A moment bootstrap for the Kondo lattice model on the triangular lattice at n = 1

Spin-½ electrons move on an infinite two-dimensional lattice. Each site i also has a localized spin ½, labelled i′. The bond vectors, in the lattice basis, are (1,0), (0,1), (1,1). Each site has six bonds.

  H = −Σ_bonds t T_ij + Σ_sites J_K S_i·S_i′,

with T_ij = Σ_σ (c†_iσ c_jσ + h.c.), n_i = n_i↑ + n_i↓ and S_i the spin at i. Here t = 1 and J_K = 6. There is n = 1 electron per site, and e is the ground-state energy per site. Which families of operators raise the lower bound on e most?

Bounds on e are rounded outwards (lower ones down, upper ones up). Gaps and percentages come from the rounded bounds.

For any operators O_a, the matrix ⟨O_a† O_b⟩ is positive semidefinite. The expectation values (moments) of a ground state averaged over the symmetries of H obey this. So the least energy of all symmetric moments that do, and that have the given density, is a lower bound, which a sum of squares certifies. Sites are named by position, so 10 is the site at (1,0). The equation of motion
  [c↑(11), H] = −[c↑(00) + c↑(01) + c↑(10) + c↑(12) + c↑(21) + c↑(22)] + 3(S(11′)·σ c(11))↑
suggests which O to try, with σ the Pauli matrices.

Positive density matrices on single bonds, kept throughout, give e ≥ −6.9220. At that optimum the amplitudes g = ⟨c†_i↑ c_j↑⟩ around the unprimed orbital of a site have Σg² = 6 × 0.3958² ≈ 0.940, above Pauli's limit ⟨n↑⟩(1 − ⟨n↑⟩) = 0.500 × 0.500 ≈ 0.250. Operators are taken from windows: those of radius 0 to 2, counted in bonds, around the sites 00 01 02 11 12 hold 5, 16 and 33 sites. Taking as O every c_i and c†_i in the largest window gives −6.0727. That optimum has Σg² = 6 × 0.171² ≈ 0.175. The orbital is empty, spin up, spin down or doubly occupied with probabilities 0.0456, 0.4544, 0.4544 and 0.0456, for which Cauchy–Schwarz allows 0.4544(√0.0456 + √0.0456)² ≈ 0.083, so no state has these moments. Adding b_iσ = (2n_i,−σ − 1)c_iσ and S_i′ c_i gives −4.9219. With windows of radius 0, 1 and 2 this bound is −5.1144, −4.9233 and −4.9219.

Upper bounds come from trial states. Uncorrelated sites, filled at random so as to minimize just the on-site terms, have energy −4.5. A Fermi sea among frozen local spins (hardly any net spin) gives e ≤ −2.4773. Separate strips holding 11/15 of the bonds, in matrix-product states of bond dimension 120, give e ≤ −4.7431. A gap is the distance from a lower bound to −4.7431, relative to the energy −4.5 + 4.7431 = 0.2431 gained over the uncorrelated sites.

Each round now tries every remaining family and keeps the best. One-site operators fill the window of radius 1, and the others that of radius 0, which has 7 bonds. Here a pair i, j is a bond; a triple i, j, k is any three connected sites; l is two bonds from i; ñ_i = n_i − 1. Adjoints and all spin components are included, and an index may be primed. A ground state also has ⟨[H, O]⟩ = 0, which is tried for number-conserving O of low degree whose equation needs no new moments. Trials above a size limit were skipped. Each entry is the rise of the rounded lower bound, in percent of the distance 0.1788 from −4.9219 to the upper bound, and 0 stands for anything under 0.05.
family | new moments at first | round 1 | round 2 | round 3 | round 4 | round 5 | round 6
{n_i, n_i², S_i S_i′, S_i, c†_i c_j} | 147 | 0 | 0 | 0.1 | 0.1 | 0.2 | 0.1
{c_i c_i, c_i c_j} | 28 | 0 | 0 | 0 | 0 | 0 | 0
ñ_i c_j | 104 | 0 | 1.5 | 0.6 | 0.2 | 1.9 | kept
S_i c_j | 323 | 26.7 | kept | kept | kept | kept | kept
c†_i c_j c_j | 105 | 0.2 | 0.9 | 0.6 | kept | kept | kept
S_i S_j | 133 | 0 | 0 | 0 | 0 | 0 | 0
{c†_i b_j, b†_i b_j} | 112 | 0 | 0 | 0 | 0 | 0 | 0
S_i b_j | 327 | 19.9 | 3.2 | kept | kept | kept | kept
c_i c_j c_k | 94 | 0 | 0 | 0 | 0 | 0 | 0
c†_i c_l | 13 | 0 | 0 | 0 | 0 | 0 | 0
S_i c_l | 377 | 0.2 | 0.3 | 0.3 | 0.1 | 0.2 | not tried
S_i S_l | 62 | 0 | 0 | 0 | 0 | 0 | 0
⟨[H, O]⟩ = 0 | 0 | no equations | 0.1 | 0.1 | 0.5 | kept | kept
Once ⟨[H, O]⟩ = 0 is in, the gain from ñ_i c_j grows from 0.2% to 1.9%. Once S_i c_j is in, the gain from ñ_i c_j grows from 0% to 1.5%. Most of what S_i b_j offered in round 1 is also supplied by S_i c_j.

In the ladder each row adds to those above it. The last columns are some uncertified means at one optimum. Sums and limits use their unrounded values.
added | moments | largest matrix | seconds for this solve alone | lower bound | gap | S_i·S_i′ | T_ij | Σg² | its Cauchy–Schwarz limit
bonds only | 36 | 10 | <0.1 | −6.9220 | 896% | −0.362 | 1.583 | 0.940 | 0.225
c_i | 50 | 33 | <0.1 | −6.0727 | 547% | −0.670 | 0.684 | 0.175 | 0.083
{b_i, S_i′ c_i} | 134 | 99 | 0.3 | −4.9219 | 74% | −0.686 | 0.268 | 0.027 | 0.053
S_i c_j | 457 | 127 | 2 | −4.8742 | 54% | −0.688 | 0.248 | 0.023 | 0.060
S_i b_j | 913 | 155 | 3 | −4.8684 | 52% | −0.689 | 0.245 | 0.022 | 0.062
c†_i c_j c_j | 1088 | 169 | 4 | −4.8673 | 51% | −0.689 | 0.244 | 0.022 | 0.062
⟨[H, O]⟩ = 0 | 1088 | 169 | 4 | −4.8664 | 51% | −0.694 | 0.234 | 0.021 | 0.057
ñ_i c_j | 1286 | 183 | 7 | −4.8630 | 49% | −0.697 | 0.226 | 0.019 | 0.055
{n_i, n_i², S_i S_i′, S_i, c†_i c_j} | 1407 | 183 | 7 | −4.8628 | 49% | −0.697 | 0.226 | 0.019 | 0.055
A spin with six neighbours has Σ_j S_i·S_j ≥ −2. In the row 'bonds only', the unprimed orbital of a site holds a spin with probability 0.657, which allows −1.314, yet the sum is −1.754. The later rows respect this to 0.01 on that orbital.

From the bound −4.8628 after round 6, leaving out {b_i, S_i′ c_i} costs 0.1827; c_i costs 0.1562; S_i c_j costs 0.0226; ⟨[H, O]⟩ = 0 costs 0.0040; S_i b_j costs 0.0036; c†_i c_j c_j costs 0.0036; ñ_i c_j costs 0.0033; {n_i, n_i², S_i S_i′, S_i, c†_i c_j} costs 0.0002.

The gap 0.1197 of the best bound splits among the terms of H by the difference of their uncertified means:
term | coefficient per site | mean in the bound | in the best trial state | part of the gap
S_i·S_i′ | 6 | −0.6974 | −0.7102 | −0.077
T_ij | −3 | 0.2262 | 0.1607 | 0.197

Result: −4.8628 ≤ e ≤ −4.7431, a gap of 49%.